A ground-state bootstrap for a spin-½ chain with XYY, XZ and ZX terms

Each site n ∈ ℤ has a spin ½, with Pauli matrices Xₙ, Yₙ, Zₙ, and

H = Σₙ [XₙYₙ₊₁Yₙ₊₂ − 2 XₙZₙ₊₁ + 0.5 ZₙXₙ₊₁].

Without a trial state, bound ⟨ZₙXₙ₊₁⟩ and the energy per site, e, in every translation-invariant ground state.

Bounds are rounded outwards (lower ones down, upper ones up). Widths and percentages come from the printed bounds.

A ground state is stationary and no local operator A can lower its energy, so ⟨[H, A]⟩ = 0 and ⟨A†[H, A]⟩ ≥ 0. Here

[H, Xₙ] = 2i(−2Xₙ₋₁Yₙ + 0.5YₙXₙ₊₁ − Xₙ₋₂Yₙ₋₁Zₙ − Xₙ₋₁ZₙYₙ₊₁),
[H, Yₙ] = 2i(2Xₙ₋₁Xₙ + 0.5Zₙ₋₁Zₙ − 0.5XₙXₙ₊₁ − 2ZₙZₙ₊₁ + ZₙYₙ₊₁Yₙ₊₂),
[H, Zₙ] = 2i(−0.5Zₙ₋₁Yₙ + 2YₙZₙ₊₁ + Xₙ₋₂Yₙ₋₁Xₙ + Xₙ₋₁XₙYₙ₊₁ − YₙYₙ₊₁Yₙ₊₂).

A semidefinite program over locally translation-invariant density matrices on four spins gives only ⟨ZₙXₙ₊₁⟩ ≤ 0.708. Each line adds one equation, or the real part of one inequality, rescaled and with its strings translated to the origin. It was picked for its gain and brevity, from up to 12 violated ones tried at that step. Its value at the previous optimum and the program's new bound follow.
- A = Y₁ − 2Y₂ + iX₁X₂: ⟨26X₁Z₂ + 6Y₁Y₂ − 14Z₁X₂ + 6X₁X₃ − 7X₁Y₂Y₃ + 2Y₁Z₂Y₃⟩ ≥ 9 (was −9.90), and still ⟨ZₙXₙ₊₁⟩ ≤ 0.708.
- A = Y₁X₂ + 3iZ₁X₂: ⟨6Z₁ + 4X₁Z₂ − 21Z₁X₂ − 20X₁Y₂Y₃ + 6X₁Z₂X₃⟩ ≥ 0 (was −12.49), and now ⟨ZₙXₙ₊₁⟩ ≤ 0.568.
- A = X₁Y₂: ⟨4X₁ − 2X₁Z₂ − X₁X₂X₃ − 4X₁Y₂Y₃ − 4X₁Z₂Z₃ − 2X₁Y₂Z₃Y₄ + 2X₁Z₂Y₃Y₄⟩ = 0 (was 2.00), and now ⟨ZₙXₙ₊₁⟩ ≤ 0.545.
- A = Y₁ − 2iZ₁X₂ + iZ₁Z₂: ⟨5X₁X₂ − 8X₁Z₂ − Y₁Y₂ + 6Z₁X₂ − 3Z₁Z₂ + 2Z₁X₃ − Z₁Z₃ + 7X₁Y₂Y₃ + 2Z₁Y₂Y₃⟩ ≤ −4 (was −2.02), and now ⟨ZₙXₙ₊₁⟩ ≤ 0.521.

Starting afresh from e ≤ 1.916:
- A = 2Y₂ − 2iX₁X₂ − iZ₁Z₂: ⟨38X₁Z₂ + 12Y₁Y₂ − 17Z₁X₂ + 4X₁X₃ + 8Z₁Z₃ − 14X₁Y₂Y₃ + 4X₁Y₂Y₄ − 4Z₁Y₃Y₄⟩ ≥ 18 (was −52.34), and now e ≤ −0.288.
- A = 2Y₂ − 2iX₁X₂ + iZ₁Z₂: ⟨34X₁Z₂ − 4Y₁Y₂ − Z₁X₂ + 4X₁X₃ − 8Z₁Z₃ − 14X₁Y₂Y₃ − 4X₁Y₂Y₄ + 4Z₁Y₃Y₄⟩ ≥ 14 (was 0.22), and now e ≤ −0.613.
- A = Z₁X₂: ⟨Z₁X₂ + X₁Y₂Y₃⟩ ≤ 0 (was 0.79), and now e ≤ −0.689.
The short conditions tried left ⟨ZₙXₙ₊₁⟩ ≥ −0.708 almost or wholly unchanged.

The state may be averaged over complex conjugation and over the Pauli strings that commute with H, which settles many equations. With the remaining ones that fit the window (for single strings A within it), and the inequalities of all A on k adjacent spins, the bounds are as follows. Widths are those of e, relative to the estimate |e| ≈ 1.71126 from the trial state below.

spins | k | equations | ⟨ZₙXₙ₊₁⟩ | e | width / |e| | time
3 | 1 | 2 | −0.708 to 0.708 | −2.119 to 0.001 | 124% | 0.06 s
4 | 2 | 8 | −0.698 to 0.412 | −1.916 to −0.999 | 54% | 0.1 s
5 | 3 | 32 | −0.644 to 0.024 | −1.7718 to −1.410 | 21% | 2 s
6 | 3 | 129 | −0.633 to −0.063 | −1.751 to −1.440 | 18% | 31 s

A matrix-product state of bond dimension 32 has ⟨ZₙXₙ₊₁⟩ = −0.5996 and proves e ≤ −1.71126. On five spins:

conditions | ⟨ZₙXₙ₊₁⟩
equations only | −0.661 to 0.661
equations, k = 1 | −0.661 to 0.659
equations, k = 2 | −0.650 to 0.358
equations, k = 3 | −0.644 to 0.024
e ≤ −1.71126 only | −0.667 to −0.389
equations, k = 3, e ≤ −1.71126 | −0.644 to −0.430

The interval from commutators, of width 0.668, is 2.4 times wider than the one from the trial energy, of width 0.278. On five spins positivity alone gives e ≥ −1.7810, and commutators raise that to −1.7718, closing about 13% of its gap to −1.71126. Without a trial state, the best bounds are −0.633 ≤ ⟨ZₙXₙ₊₁⟩ ≤ −0.063 and −1.751 ≤ e ≤ −1.440. They come from the first table's row for six spins. The programs' certificates are not printed.